Stretching zero-point energy of vinylarsine

Consider the 7 bonds of vinylarsine (SMILES C=C[AsH2]), with the dihedral C–C–As–(lone pair) near 0°, leaving out all other motion: 1 is C–C (1.336 Å, a = 1.84 Å⁻¹); 2 is C–As (1.965 Å, a = 1.52 Å⁻¹); 3 is C–H (1.096 Å, a = 1.94 Å⁻¹); 4 is C–H (1.096 Å, a = 1.92 Å⁻¹); 5 is C–H (1.096 Å, a = 1.92 Å⁻¹); 6 and 7 are As–H (1.534 Å, a = 1.55 Å⁻¹). With Δrᵢ a bond's extension and aᵢ its Morse parameter, let xᵢ = aᵢΔrᵢ ∈ ℝ, pᵢ = −i∂/∂xᵢ and yᵢ = 1 − exp(−xᵢ). Wilson's kinetic matrix and B3LYP/def2-SVP force constants, rounded and without couplings under 0.4%, give symmetric matrices g and f. In cm⁻¹, H = p·gp + y·fy, with

p·gp = 9.51p₁² + 3.77p₂² + 68.2p₃² + 66.8(p₄² + p₅²) + 40.7(p₆² + p₇²) − 4.1p₁p₂ − 5p₁p₃ − 5.2p₁p₄ − 5.3p₁p₅ − 4p₂p₃ − 0.1(p₂p₆ + p₂p₇) − 4.6p₄p₅,
y·fy = 73300y₁² + 28600(y₂² + y₆² + y₇²) + 36600y₃² + 37600(y₄² + y₅²) + 3800y₁y₂ + 820y₁y₃ + 1200y₁y₄ + 1400y₁y₅ + 320y₂y₃ + 580(y₂y₆ + y₂y₇).

Bound its lowest eigenvalue E. All claims are about this model, not about experiment.

Bounds, including any figure marked "at least", are rounded outwards (lower ones down, upper ones up); within lower bounds, ε and d·η/2 are rounded up, and the bonds' energies down. The percentages below come from the printed numbers.

Uncoupled, each bond would be a Morse oscillator with energy √(gᵢᵢfᵢᵢ) − gᵢᵢ/4, in all 832.537 + 327.420 + 1562.861 + 1568.128 + 1568.128 + 2·1068.723 = 7996.520. Since |2gᵢⱼpᵢpⱼ| ≤ ε(gᵢᵢpᵢ² + gⱼⱼpⱼ²) for ε = |gᵢⱼ|/√(gᵢᵢgⱼⱼ), and likewise for f, paying for the cross terms leaves the shares (0.348, 0.522, 0.776, 0.861, 0.859, 0.995, 0.995) of the gᵢᵢ and (0.924, 0.931, 0.987, 0.988, 0.986, 0.989, 0.989) of the fᵢᵢ. So E ≥ 472.61 + 228.41 + 1369.45 + 1447.33 + 1444.19 + 2·1060.13 = 7082.25, and with one quantum in bond 2 the next level is at least 7536.14.

Completing a square with any vector field F(x) gives p·gp ≥ div F − F·g⁻¹F. Take F = N(y − η) for a matrix N with diagonal d, so that div F = Σdᵢ(1 − yᵢ), and put η = f⁻¹d/2. What remains is a quadratic form, and

E ≥ tr N − d·η/2 whenever f − Nᵀg⁻¹N ⪰ 0.

For N = diag(562.8, 181.8, 1452.2, 1486.7, 1486.2, 1078.3, 1078.3) that matrix has the pivots 33700, 17500, 2870, 2820, 48.5, 17.5, 6.01, and E ≥ 7326.3 − 65.13. The choice N = √(gf) makes the matrix vanish. Its trace is half the sum of the harmonic frequencies 603.1, 1645.1, 2157.8, 2157.8, 3121.8, 3165.4, 3223.8, which before their rounding is at least 8037.351. It has d = (822.45, 312.32, 1578.31, 1583.29, 1583.20, 1078.89, 1078.89) and η = (0.00500, 0.00463, 0.0215, 0.0210, 0.0210, 0.0188, 0.0188), whose unrounded values give d·η/2 ≤ 73.229.

From above, take the product of exp(−bᵢ(1 − mᵢ)xᵢ + bᵢyᵢ), with b = (87.79, 87.1, 23.17, 23.72, 23.72, 26.51, 26.51) and means ⟨y⟩ = m = (0.00508, 0.0049, 0.0215, 0.021, 0.021, 0.0188, 0.0188). Its energy is 3961.70 (kinetic) + 3961.99 (variances) + 73.48 (m·fm). Ritz's method multiplies it by polynomials in y. Each distance below is to the best opposite bound, 7964.122 or 7964.213, relative to the anharmonic correction 73.229.

method | bound | distance | time
N diagonal | ≥ 7261.17 | 960% | 30 ms
N on bonds that meet (25 entries) | ≥ 7959.9 | 5.9% | 50 ms
N full (49 entries) | ≥ 7964.122 | 0.12% | 30 ms
degree 0 (1 function) | ≤ 7997.2 | 45% | 40 ms
degree 2 (36 functions) | ≤ 7965.4 | 1.7% | 50 ms
degree 4 (330 functions) | ≤ 7964.26 | 0.19% | 80 ms
degree 6 (1716 functions) | ≤ 7964.215 | 0.13% | 200 ms
degree 8 (6435 functions) | ≤ 7964.213 | 0.12% | 500 ms

Temple's inequality cannot start, since 7536.14 is 428 below the trial energy. So 7964.122 ≤ E ≤ 7964.213 for vinylarsine, and the uncoupled value is too high by at least 32.

Forcing some entries of N to zero, and maximizing its trace again, shows what the 5 kinds of pair with the largest |NᵢⱼNⱼᵢ| are worth; the loss is the fall in the lower bound. Couplings are relative to the geometric mean of the diagonal, and the correlation of the y's is the Ritz state's.

pairs | bonds | in g | in f | correlation | loss
(1,2) | C–C, C–As | −0.342 | 0.041 | −0.183 | 170
(1,3) | C–C, C–H | −0.098 | 0.008 | −0.051 | 96
(1,4) | C–C, C–H | −0.103 | 0.011 | −0.055 | 93
(1,5) | C–C, C–H | −0.105 | 0.013 | −0.057 | 94
(2,3) | C–As, C–H | −0.125 | 0.005 | −0.053 | 87

For other masses, recalculate the full N, and the Ritz value at degree 8 with b and m adapted to the new g. A deuteron on bond 3 makes g₃₃ = 36.75 and 7547.12 ≤ E ≤ 7547.23. A deuteron on bond 4 makes g₄₄ = 35.99 and 7547.639 ≤ E ≤ 7547.738. A deuteron on bond 5 makes g₅₅ = 35.99 and 7547.528 ≤ E ≤ 7547.627. A deuteron on bond 6 makes g₆₆ = 20.62 and 7658.166 ≤ E ≤ 7658.257. In this model deuterium therefore prefers bond 3 (C–H), by at least 0.29 cm⁻¹.

Gaps and ratios use the printed bounds unless stated. Intermediate decimals and uncertified values are each rounded from full precision. The final lower bound is that of the full N, kept to eight decimals.